Delsarte–Yudin and Cohn–Woo three-point bounds for 40 axes on ℝP⁷ with the Riesz repulsion 1/r⁵

N = 40 undirected axes in ℝ⁸ act as classical particles. Two at an angle θ have the distance r = sin θ. The energy E sums 1/r⁵ over all 780 pairs, and E₀ is its minimum.

Bounds are rounded outwards (lower ones down, upper ones up). The percentages that pairs and triples leave or close come from the printed bounds.

With t = cos²θ, a pair has f(t) = 1/(1 − t)^(5/2). The zonal polynomials of ℝP⁷ are P₁ = (8t − 1)/7, P₂ = (40t² − 20t + 1)/21, P₃ = (896t³ − 840t² + 180t − 5)/231, P₄ = (3840t⁴ − 5376t³ + 2240t² − 280t + 5)/429, … By the addition theorem, each structure factor S_k = 1 + (1/20) Σ_pairs P_k(t) is a sum of squares. For h = Σ c_k P_k,
E = 800 c₀ − 20 h(1) + Σ_pairs (f − h) + 20 Σ_(k≥1) c_k S_k,
so E₀ ≥ 800 c₀ − 20 h(1) if h ≤ f and c₁, c₂, … ≥ 0.

Where should h touch f? The uniform moments are ⟨t^j⟩ = 1/8, 3/80, 1/64, … If S₁ to S_m vanished, a particle's 39 partners would have Σ t^j = 40⟨t^j⟩ − 1 = 4, 1/2, −3/8, … up to j = m. Rule m, the Gauss or Radau quadrature for these sums, puts w partners at each root t of a polynomial. As f's derivatives are nonnegative, its Hermite interpolant there is an h ≤ f. Each has c_k ≥ 0, and proves E₀ ≥ 20 Σ w f. The last column is the rule's own 1 + Σ w P_(m+1)(t), which no real configuration can make negative. All entries are calculated from the unrounded t and w.
m | polynomial | t (w) | f(t) | lower bound | S_(m+1)
1 | 39t − 4 | 4/39 (39) | 1.311 | 1022.3 | −0.17
2 | t(8t − 1) | 0 (7), 1/8 (32) | 1.000, 1.396 | 1033.63 | 1.7
At m = 3, 4t² + 19t − 2 has a root outside (0, 1). Rule 2 has S₄ = 0.74, S₅ = 0.98, S₆ = 1.1, S₇ = 0.86, S₈ = 1.1, and nothing negative up to k = 14, so by duality those degrees add nothing.

For an explicit h of degree 2, round the nodes to 0, 0.12, 0.12 (doubled where h is tangent). Calculated unrounded and shown to 5 decimals, f's divided differences are
order 0: 1, 1.37655, 1.37655
order 1: 3.13795, 3.91067
order 2: 6.43928
h = 1 + 3.13795t + 6.43928t(t − 0.12)
= 1 + 2.36524t + 6.43928t²
= 1.53713 + 4.88677 P₁ + 3.38062 P₂.
Here f − h = t(t − 0.12)² f⁽³⁾(ξ)/6 ≥ 0, h(1) = 9.80452 and E₀ ≥ 1033.6.

Could real particles follow rule 2? Call its shells A, B. The polynomials ℓ_a = Σ ℓ_ak P_k that are 1 on shell a and 0 on the others are −7 P₁, 1 + 7 P₁. Sums of their products would be uniform averages, so a pair in shell c, at t, would carry 40 Σ ℓ_ak ℓ_bk P_k(t)/n_k − ℓ_a(1)δ_bc − ℓ_b(1)δ_ac triangles with the other sides a and b, where n_k = 1, 35 counts harmonics. The table uses the unrounded t and ℓ.
ab on c | Gram determinant (best signs) | count
AA on A | 1 | 6
AB on A | 0.875 | 0
BB on A | 0.75 | 32
AA on B | 0.875 | 0
AB on B | 0.75 | 7
BB on B | 0.713 | 24
The counts show no obstruction.

For three distinct particles x, y, z let u = x·y, v = x·z, p = y·z − uv and q = (1 − u²)(1 − v²). The zonal polynomials of the azimuths about x become Q₀ = 1, Q₁ = p, Q₂ = (7p² − q)/6, Q₃ = (3p³ − pq)/2, Q₄ = (33p⁴ − 18p²q + q²)/16, Q₅ = (143p⁵ − 110p³q + 15pq²)/48, … Averaged over triples, for i, j of the parity of k, M_k[i, j] = 38⟨u^i v^j Q_k⟩ + ⟨u^(i+j) (1 − u²)^k⟩ is positive semidefinite, by the same addition theorem, and the Gram determinant requires q ≥ p². A semidefinite program adds this up to total degree D, and interval arithmetic verifies its bound.
D | moments | nearest shells t (w) with w > 0.06, uncertified | lower bound | seconds
8 | 14 | 0 (7), 0.13 (32) | no gain | 0.1
12 | 33 | 0 (7), 0.13 (32) | no gain | 0.2
16 | 63 | 0 (7), 0.13 (32) | no gain | 0.8
20 | 107 | 0 (7), 0.13 (32) | no gain | 6.2

The best of 1000 numerical descents has, numerically, 5 kinds of site (16 + 8 + 8 + 4 + 4), with t from 0 to 0.246. Its verified energy gives 1033.63 ≤ E₀ ≤ 1036.66. Random positions average 1589.0, so the correlation energy (the amount that the upper bound saves) is 552.3. Pairs alone leave 0.55% of the correlation energy. Triples close 0% of that at D = 8, 0% at D = 12, 0% at D = 16 and 0% at D = 20, leaving 0.55%.